An expectation value from energy bounds for a soft Coulomb potential in two dimensions

A particle in two dimensions has H = −∇² + V with V = −16/√(1 + r²) (ħ²/2m = 1). E₀ is its lowest energy. Enclose ⟨1/√(r² + 1)⟩₀, the average in the eigenstate of energy E₀.

Bounds are rounded outwards (lower ones down, upper ones up). Gaps and percentages come from the rounded numbers as printed.

The ground state has no node, so work among radial states. Here ∇²ψ = ψ″ + ψ′/r, with weight r. Put y = 1/√(1 + r²) ∈ (0, 1], so that y′ = −ry³, r² = 1/y² − 1 and V = −16y.

If H + λO ≥ e, then E₀ + λ⟨O⟩₀ ≥ e. With an upper bound on E₀, each sign of λ bounds ⟨O⟩₀ from one side. Here O = y. Take ψ = φ = y⁴, so that ψ′/φ = −4ry². Averaging over the normalized φ², ⟨yⁿ⁺²⟩/⟨yⁿ⟩ = (n + 6)/(n + 8) and ⟨y⟩ = 6/7 (a ratio of beta functions), so ⟨y⟩ = 6/7, ⟨y²⟩ = 3/4 and ⟨y⁴⟩ = 3/5. Then
  kinetic = ⟨16y² − 16y⁴⟩ = 12 − 48/5 = 12/5
  potential = ⟨−16y⟩ = −96/7
and E₀ ≤ 12/5 − 96/7 = −396/35 < −11.314.

For real W(r), integrating ‖ψ′ + Wψ‖² by parts gives H = A†A + U, with A = d/dr + W and U = V + div W − W², where div W = W′ + W/r. As A†A ≥ 0, H ≥ inf U, and a number lies under U if the difference can be written with no negative term.

With λ = 6, V becomes −10y. For W = r(7y/3 − 2y²/3),
  div W = 7y/3 + 7y³/3 − 4y⁴/3 and W² = 49/9 − 28y/9 − 5y² + 28y³/9 − 4y⁴/9
  U = −49/9 − 41y/9 + 5y² − 7y³/9 − 8y⁴/9
  U + 20/3 = 11/9 − 41y/9 + 5y² − 7y³/9 − 8y⁴/9 = (1 − y)[(y − 2/3)²(68/27 + 8y/9) + (1/3)(y − 5/9)²] ≥ 0
so H + 6O ≥ −20/3 > −6.667. Hence ⟨O⟩₀ ≥ (−20/3 + 396/35)/6 = 244/315 > 0.774.

With λ = −13, V becomes −29y. For W = 10ry/3,
  div W = 10y/3 + 10y³/3 and W² = 100/9 − 100y²/9
  U = −100/9 − 77y/3 + 100y²/9 + 10y³/3
  U + 206/9 = 106/9 − 77y/3 + 100y²/9 + 10y³/3 = (y − 5/6)²(50/3 + 10y/3) + (11/54)(1 − y) ≥ 0
so H − 13O ≥ −206/9 > −22.889. Hence ⟨O⟩₀ ≤ (−206/9 + 396/35)/(−13) = 3646/4095 < 0.891.

So 0.774 ≤ ⟨1/√(r² + 1)⟩₀ ≤ 0.891, a gap of 94% of the observable's standard deviation (0.124). Numerically (uncertified) ⟨1/√(r² + 1)⟩₀ ≈ 0.8307. On the same scale the lower bound misses it by 46%, and the upper by 49%.